24 strictly correlated electrons in a Gaussian dot

In the continuous plane, 24 electrons have a density ρ ∝ exp(−r²). Pairs at distance d repel with w = 1/d. V is the least mean repulsion of any plan, a joint distribution of the 24 positions with density ρ.

Bounds on V are rounded outwards (lower ones down, upper ones up), and percentages come from the printed numbers unless stated otherwise.

A first bound uses only ∫r²ρ = 24·1 = 24. As Σ_{i<j} d² = 24Σ|r_i|² − |Σr_i|², the mean d² of the 276 pairs is at most (2/23)·24 ≈ 2.087, and since w is falling and convex in d², V is at least 276 times w at that d²: V ≥ 191.

Upper bounds. The mean number N(r) within r is 1, 2, … at r = 0.206, 0.295, 0.365, 0.427, 0.483, 0.536, 0.587, 0.637, 0.686, 0.734, 0.783, 0.833, 0.883, 0.936, 0.990, 1.05, 1.11, 1.18, 1.25, 1.34, 1.44, 1.58, 1.78. Cut ρ into 2400 thin annuli of equal weight, deal them into 100 equally likely configurations, optimize each one's angles and rotate it at random. Placing electrons at N(r) = t, 1 + t, 2 + t, … for 0 < t < 1 gives V ≤ 275.538, the zigzag t, 2 − t, 2 + t, 4 − t, 4 + t, … gives 275.368, and annealing the deal gives 275.017 (14 s).

Lower bounds. Suppose w ≥ g = u(r) + u(r′) + Σ_{l≤L} K_l(r, r′) cos lθ at all radii and mutual angles θ, where each kernel K_l is positive semidefinite. Summed over all pairs and self-pairs, its term is a sum of squared multipole moments, which average at least those of ρ (zero for l > 0). So V ≥ 23∫ρu + ½∬ρρK₀ − ½Σ∫ρK_l(r, r). A semidefinite program finds g in 22 radial splines, and interval arithmetic checks it everywhere, lowering it slightly where needed. Gaps to the best plan are relative to its repulsion:
L | unknowns | V ≥ | gap | time | g at r = r′ = 0.83
0 | 253 | 182.029 | 34% | 4 s | 0.602
1 | 506 | 235.178 | 14% | 9 s | 0.850 + 0.378 cos θ
2 | 759 | 256.437 | 6.8% | 8 s | 0.997 + 0.593 cos θ + 0.198 cos 2θ
3 | 1012 | 266.202 | 3.2% | 11 s | 1.100 + 0.755 cos θ + 0.332 cos 2θ + 0.121 cos 3θ
4 | 1265 | 270.916 | 1.5% | 13 s | 1.171 + 0.861 cos θ + 0.417 cos 2θ + 0.193 cos 3θ + 0.069 cos 4θ
6 | 1771 | 274.212 | 0.29% | 18 s | 1.263 + 1.015 cos θ + 0.547 cos 2θ + 0.301 cos 3θ + 0.156 cos 4θ + 0.070 cos 5θ + 0.023 cos 6θ
8 | 2277 | 274.773 | 0.089% | 32 s | 1.302 + 1.083 cos θ + 0.606 cos 2θ + 0.350 cos 3θ + 0.198 cos 4θ + 0.105 cos 5θ + 0.050 cos 6θ + 0.020 cos 7θ + 0.005 cos 8θ
12 | 3289 | 274.795 | 0.081% | 55 s | 1.307 + 1.091 cos θ + 0.612 cos 2θ + 0.357 cos 3θ + 0.204 cos 4θ + 0.110 cos 5θ + 0.054 cos 6θ + 0.023 cos 7θ + 0.008 cos 8θ + 0.002 cos 9θ
Terms of g under 0.0005 in size are left out.

So 274.795 ≤ V ≤ 275.017. What follows is uncertified. In the best plan, multipole fluctuations account for 5% of the unrounded gap (l = 1), 4% (l = 2), 4% (l = 3), 3% (l = 4), 4% (l = 5), 2% (l = 6) and 2% (l = 9). The rest is any other l, w − g on the plan's pairs, and discretization.

The bound's derivative approximates the Kantorovich potential v = δV/δρ; a trap −v would balance the repulsion. The last three columns are averages over the best plan, for an electron at r and for the count within r:
r | N(r) | ρ | v − v(2.2) | r² × outward force | distance to nearest neighbour | count's variance
0.091 | 0.20 | 7.6 | 23.4 | 0.03 | 0.38 | 0.2
0.16 | 0.61 | 7.4 | 23.1 | 0.14 | 0.38 | 0.2
0.37 | 3.07 | 6.7 | 21.3 | 1.56 | 0.38 | 0.4
0.52 | 5.69 | 5.8 | 19.4 | 3.88 | 0.41 | 0.7
0.65 | 8.27 | 5.0 | 17.4 | 6.77 | 0.42 | 0.7
0.77 | 10.73 | 4.2 | 15.4 | 9.85 | 0.45 | 0.3
0.9 | 13.32 | 3.4 | 13.3 | 13.29 | 0.48 | 0.7
1 | 15.17 | 2.8 | 11.7 | 15.98 | 0.53 | 0.4
1.2 | 18.31 | 1.8 | 8.68 | 20.01 | 0.58 | 0.5
1.4 | 20.62 | 1.1 | 6.15 | 22.35 | 0.68 | 0.7
1.9 | 23.35 | 0.21 | 1.74 | 24.14 | 1.0 | 0.3
2.2 | 23.81 | 0.060 | 0 | 24.20 | 1.2 | 0.2

How closely the rounded series for g follow w at r = r′ = 0.83 (rounded and not yet lowered, they can slightly exceed it):
θ | w | L = 1 | L = 2 | L = 4 | L = 12
15° | 4.615 | 1.215 | 1.741 | 2.535 | 3.262
30° | 2.328 | 1.177 | 1.610 | 2.091 | 2.283
45° | 1.574 | 1.117 | 1.416 | 1.574 | 1.570
60° | 1.205 | 1.039 | 1.195 | 1.166 | 1.202
75° | 0.990 | 0.948 | 0.979 | 0.931 | 0.990
90° | 0.852 | 0.850 | 0.799 | 0.823 | 0.853
105° | 0.759 | 0.752 | 0.672 | 0.758 | 0.760
120° | 0.696 | 0.661 | 0.602 | 0.691 | 0.696
150° | 0.624 | 0.523 | 0.582 | 0.599 | 0.623
180° | 0.602 | 0.472 | 0.602 | 0.603 | 0.602

Each program's dual is a relaxed pair distribution. In any plan 24 + 2⟨Σ_{i<j} cos lθ⟩ is a mean square, but these distributions need to keep it nonnegative only for l ≤ L:
l | L = 1 | L = 2 | L = 4 | L = 12 | plan
1 | 0.1 | 0.1 | 0.2 | 0.3 | 0.3
2 | −519 | 0.8 | 0.5 | 1.3 | 1.0
3 | 92 | −502 | 4 | 0.5 | 1.2
4 | 548 | 108 | 2.6 | 6 | 7
5 | −85 | 65 | −421 | 6 | 3
6 | −469 | 504 | 136 | 4 | 6